An electron in a layer with a Coulomb-like wall potential, an electric field and a magnetic field: hypervirial bounds

In effective atomic units, H = −½ d²/dz² − 1/z − z + 0.03125(z − 1.5)² acts in the 1D continuum region 0 < z < 3, with ψ = 0 on both walls. The electric force is 1, towards the right wall. A magnetic field B = 0.25 lies in the plane of the walls, and the momentum along them centres its parabola at z = 1.5. Use moments of the density to locate E, the lowest level, and its force on the wall at z = R = 3, meaning −∂E/∂R at fixed potential.

Bounds, including intermediate ones, are rounded outwards (lower ones down, upper ones up), and the e at which the search starts is rounded down. Gaps come from the printed numbers.

With z = 3x and e = 18E, u = ψ obeys −u″ + Qu = eu, where Q = −6/x + 81/64 − (945/16)x + (81/16)x². Let ∫u² dx = 1 and w = u′(1)². For g(0) = 0, the commutator with g∂ + ∂g gives ⟨Dg⟩ = g(1)w, where Dg = ½g‴ + 2(e − Q)g′ − Q′g. So
  g = x: w = 2e + 6⟨1/x⟩ − 81/32 + (2835/16)⟨x⟩ − (81/4)⟨x²⟩
  g = x²: w = 4e⟨x⟩ + 18 − (81/16)⟨x⟩ + (4725/16)⟨x²⟩ − (243/8)⟨x³⟩
  g = x³: w = 6e⟨x²⟩ + 3 + 30⟨x⟩ − (243/32)⟨x²⟩ + (6615/16)⟨x³⟩ − (81/2)⟨x⁴⟩
  g = x⁴: w = 8e⟨x³⟩ + 12⟨x⟩ + 42⟨x²⟩ − (81/8)⟨x³⟩ + (8505/16)⟨x⁴⟩ − (405/8)⟨x⁵⟩
  g = x⁵: w = 10e⟨x⁴⟩ + 30⟨x²⟩ + 54⟨x³⟩ − (405/32)⟨x⁴⟩ + (10395/16)⟨x⁵⟩ − (243/4)⟨x⁶⟩
  g = x⁶: w = 12e⟨x⁵⟩ + 60⟨x³⟩ + 66⟨x⁴⟩ − (243/16)⟨x⁵⟩ + (12285/16)⟨x⁶⟩ − (567/8)⟨x⁷⟩
  g = x⁷: w = 14e⟨x⁶⟩ + 105⟨x⁴⟩ + 78⟨x⁵⟩ − (567/32)⟨x⁶⟩ + (14175/16)⟨x⁷⟩ − 81⟨x⁸⟩
If Dg > 0 inside and g(1) ≤ 0, the two sides have opposite signs, so no level has that e. Dg is linear in e, so checking two energies excludes all between. The windows below are placed knowing the levels, from local-energy bounds.

The terms 9/128 − (35/32)z + 0.03125z² are at least −2.94. Removing the wall at z = 3 lowers every level, to the Coulomb level n = 1, so E ≥ −1²/(2·1²) − 2.94 = −3.440. The search therefore starts at e = −62.

g = x − 9x² + 28x³ − 50x⁴ + 41x⁵ − 11x⁶ has g(1) = 0 and
  x·Dg = e(2x − 36x² + 168x³ − 400x⁴ + 410x⁵ − 132x⁶) + 6 − (2577/32)x + (1851/4)x² − (60171/16)x³ + (111279/8)x⁴ − (926625/32)x⁵ + (58671/2)x⁶ − (174987/16)x⁷ + (6237/8)x⁸.
At e = −62 that is 6 − (6545/32)x + (10779/4)x² − (226827/16)x³ + (309679/8)x⁴ − (1740065/32)x⁵ + (75039/2)x⁶ − (174987/16)x⁷ + (6237/8)x⁸, which stays above 0.82 on 0 < x < 1, coming closest near x = 0.06.
At e = −39 that is 6 − (5073/32)x + (7467/4)x² − (165003/16)x³ + (236079/8)x⁴ − (1438305/32)x⁵ + (68967/2)x⁶ − (174987/16)x⁷ + (6237/8)x⁸, which stays above 0.27 on 0 < x < 1, coming closest near x = 0.38.
This excludes −62 ≤ e ≤ −39.

g = 3x − 15x² + 37x³ − 50x⁴ + 29x⁵ − 4x⁷ has g(1) = 0 and
  x·Dg = e(6x − 60x² + 222x³ − 400x⁴ + 290x⁵ − 56x⁷) + 18 − (5331/32)x + (2235/2)x² − (192045/32)x³ + (285201/16)x⁴ − (923637/32)x⁵ + (336963/16)x⁶ − (13527/8)x⁷ − (14175/4)x⁸ + 324x⁹.
At e = −39 that is 18 − (12819/32)x + (6915/2)x² − (469101/32)x³ + (534801/16)x⁴ − (1285557/32)x⁵ + (336963/16)x⁶ + (3945/8)x⁷ − (14175/4)x⁸ + 324x⁹, which stays above 0.29 on 0 < x < 1, coming closest near x = 0.14.
At e = −35 that is 18 − (12051/32)x + (6435/2)x² − (440685/32)x³ + (509201/16)x⁴ − (1248437/32)x⁵ + (336963/16)x⁶ + (2153/8)x⁷ − (14175/4)x⁸ + 324x⁹, which stays above 0.15 on 0 < x < 1, coming closest near x = 0.68.
This excludes −39 ≤ e ≤ −35.

g = x − 12x² + 36x³ − 65x⁴ + 98x⁵ − 91x⁶ + 33x⁷ has g(1) = 0 and
  x·Dg = e(2x − 48x² + 216x³ − 520x⁴ + 980x⁵ − 1092x⁶ + 462x⁷) + 6 − (3537/32)x + (8607/16)x² − (29019/8)x³ + (125907/8)x⁴ − (318327/8)x⁵ + (1134657/16)x⁶ − (2445093/32)x⁷ + (570969/16)x⁸ − 2673x⁹.
At e = −24 that is 6 − (5073/32)x + (27039/16)x² − (70491/8)x³ + (225747/8)x⁴ − (506487/8)x⁵ + (1553985/16)x⁶ − (2799909/32)x⁷ + (570969/16)x⁸ − 2673x⁹, which stays above 0.22 on 0 < x < 1, coming closest near x = 0.42.
At e = −22 that is 6 − (4945/32)x + (25503/16)x² − (67035/8)x³ + (217427/8)x⁴ − (490807/8)x⁵ + (1519041/16)x⁶ − (2770341/32)x⁷ + (570969/16)x⁸ − 2673x⁹, which stays above 0.11 on 0 < x < 1, coming closest near x = 0.38.
This excludes −24 ≤ e ≤ −22.

Local-energy bounds show that the lowest level is the only one between e = −35 and −24, with the next Δ ≈ 25.9 higher. For each degree of g, linear programs extend chains of excluded windows inwards from those two values until the steps become small, each aimed part of the way to the known level and checked exactly. On what is left, any g with g(1) = 1 puts w between the extremes of Dg.
degree | new windows | e ≥ | e ≤ | gap/Δ | w ≥ | w ≤ | seconds
4 | 0 | −35 | −24 | 0.42 | 9 | 70 | 0.07
6 | 2 | −35 | −24 | 0.42 | 24 | 57 | 0.1
8 | 9 | −33.7 | −30.6 | 0.12 | 30 | 46 | 0.3
10 | 14 | −32.7 | −31.5 | 0.046 | 32.6 | 40.4 | 0.4
12 | 8 | −32.37 | −31.54 | 0.032 | 34.1 | 39.7 | 0.4
14 | 13 | −32.30 | −31.88 | 0.016 | 34.7 | 37.5 | 0.6
16 | 12 | −32.24 | −31.97 | 0.010 | 35.0 | 36.8 | 0.7
The best of these give −1.792 ≤ E ≤ −1.776, and the force w/(2R³) = w/54 lies between 0.648 and 0.682.

The eigenfunction has e ≈ −32.17, ⟨1/x⟩ ≈ 2.318, ⟨x⟩ ≈ 0.5361 and ⟨x²⟩ ≈ 0.3236 (uncertified), so the first relation reads w ≈ −64.34 + 13.91 − 2.53 + 94.99 − 6.55 ≈ 35.5.